Symmetry sectors of spinless fermions on a graph of five sites and seven bonds

The bonds ⟨ij⟩ are 1–2, 1–3, 1–4, 2–5, 3–4, 3–5, 4–5. N fermions have H = Σ [V nᵢnⱼ − t(cᵢ†cⱼ + cⱼ†cᵢ)]. Enclose the lowest eigenvalue E₀, and find its symmetry, for
  (a) N = 2; t = 3; V = 4 on 1–2, 2–5, 3–4 and 1 elsewhere
  (b) N = 2; t = 1 on 1–2, 2–5, 3–4 and −2 elsewhere; V = 4 on 1–2, 2–5 and 2 elsewhere
  (c) N = 2; t = 3; V = −2
  (d) N = 2; t = −1; V = 1

Bounds are rounded outwards (lower ones down, upper ones up).

(a) Label each site by its occupation, and order the creation operators by site. A symmetry relabels them, and reordering gives a sign. Split the 10 states by their signs under the site swap (1 5)(3 4) and the site swap (1 5). In a sector, the amplitudes of a few configurations fix the rest, and each row below gives Hψ at one of them.

Sector (+ +), on 11000, 10100, 01100: [[4, 0, 6], [0, −2, −3], [6, −6, −3]]. Its characteristic polynomial is x³ + x² − 68x − 24. At x = −8.6 − u, it is −(u³ + 24.8u² + 136.68u + 1.296), which has no zero for u ≥ 0, and at x = −8.59 it has the other sign, about 0.068. So the lowest root lies between −8.6 and −8.59.

Sector (+ −), on 10100: one level, 4.

Sector (− +), on 10100, 01100, 00110: [[4, −3, 3], [−6, 3, 0], [12, 0, 4]]. Each diagonal entry, less the sizes of the rest of its row, gives the start of a Gershgorin disc: −2, −3, −8. So no level is below −8.

Sector (− −), on 11000, 10100, 10001: [[4, 0, −3], [0, −2, −3], [−6, −12, 0]]. Its polynomial is x³ − 2x² − 62x + 108. At x = −7.77 − u, it is −(u³ + 25.31u² + 150.1987u + 0.103…), and at x = −7.76 it is about 1.40. So the lowest root lies between −7.77 and −7.76.

So −8.6 ≤ E₀ ≤ −8.59, in sector (+ +). Every level of the other sectors is at least 0.59 higher.

(b) Split the 10 states by their signs under the site swap (1 5)(3 4) and the site swap (1 5).

Sector (+ +), on 11000, 10100, 01100: [[4, 0, −4], [0, 1, −1], [−4, −2, −1]]. Its polynomial is x³ − 4x² − 19x + 28. At x = −3.56 − u, it is −(u³ + 14.68u² + 47.5008u + 0.172…), and at x = −3.55 it is about 0.30. So the lowest root lies between −3.56 and −3.55.

Sector (+ −), on 10100: one level, 3.

Sector (− +), on 10100, 01100, 00110: [[3, −1, −2], [−2, 1, 0], [−8, 0, 2]]. Its polynomial is x³ − 6x² − 7x + 14. At x = −1.9 − u, it is −(u³ + 11.7u² + 26.63u + 1.219), and at x = −1.8 it is 1.328. So the lowest root lies between −1.9 and −1.8.

Sector (− −), on 11000, 10100, 10001: [[4, 0, −1], [0, 1, 2], [−2, 8, 0]]. Its polynomial is x³ − 5x² − 14x + 66. At x = −3.68 − u, it is −(u³ + 16.04u² + 63.4272u + 0.0280…), and at x = −3.67 it is about 0.60. So the lowest root lies between −3.68 and −3.67.

So −3.68 ≤ E₀ ≤ −3.67, in sector (− −). Every level of the other sectors is at least 0.11 higher. A bound from the fully symmetric sector alone would have been false.

(c) Split the 10 states by their signs under the site swap (1 5)(3 4) and the site swap (1 5).

Sector (+ +), on 11000, 10100, 01100: [[−2, 0, 6], [0, −5, −3], [6, −6, −3]]. Its polynomial is x³ + 10x² − 23x − 186. At x = −10.51 − u, it is −(u³ + 21.53u² + 98.1803u + 0.604…), and at x = −10.5 it is 0.375. So the lowest root lies between −10.51 and −10.5.

Sector (+ −), on 10100: one level, 1.

Sector (− +), on 10100, 01100, 00110: [[1, −3, 3], [−6, 3, 0], [12, 0, −2]]. Its polynomial is x³ − 2x² − 59x + 78. At x = −7.4 − u, it is −(u³ + 24.2u² + 134.88u + 0.144), and at x = −7.3 it is 13.103. So the lowest root lies between −7.4 and −7.3.

Sector (− −), on 11000, 10100, 10001: [[−2, 0, −3], [0, −5, −3], [−6, −12, 0]]. Its polynomial is x³ + 7x² − 44x − 162. At x = −9.81 − u, it is −(u³ + 22.43u² + 107.3683u + 0.783…), and at x = −9.8 it is 0.288. So the lowest root lies between −9.81 and −9.8.

So −10.51 ≤ E₀ ≤ −10.5, in sector (+ +). Every level of the other sectors is at least 0.69 higher.

(d) Split the 10 states by their signs under the site swap (1 5)(3 4) and the site swap (1 5).

Sector (+ +), on 11000, 10100, 01100: [[1, 0, −2], [0, 2, 1], [−2, 2, 1]]. Its polynomial is x³ − 4x² − x + 8. At x = −1.4 − u, it is −(u³ + 8.2u² + 16.08u + 1.184), and at x = −1.3 it is 0.343. So the lowest root lies between −1.4 and −1.3.

Sector (+ −), on 10100: one level, 0.

Sector (− +), on 10100, 01100, 00110: [[0, 1, −1], [2, −1, 0], [−4, 0, 1]]. Its polynomial is x³ − 7x − 2. At x = −2.49 − u, it is −(u³ + 7.47u² + 11.6003u + 0.00824…), and at x = −2.48 it is about 0.11. So the lowest root lies between −2.49 and −2.48.

Sector (− −), on 11000, 10100, 10001: [[1, 0, 1], [0, 2, 1], [2, 4, 0]]. Its polynomial is x³ − 3x² − 4x + 8. At x = −1.78 − u, it is −(u³ + 8.34u² + 16.1852u + 0.0249…), and at x = −1.77 it is about 0.14. So the lowest root lies between −1.78 and −1.77.

So −2.49 ≤ E₀ ≤ −2.48, in sector (− +). Every level of the other sectors is at least 0.70 higher. A bound from the fully symmetric sector alone would have been false.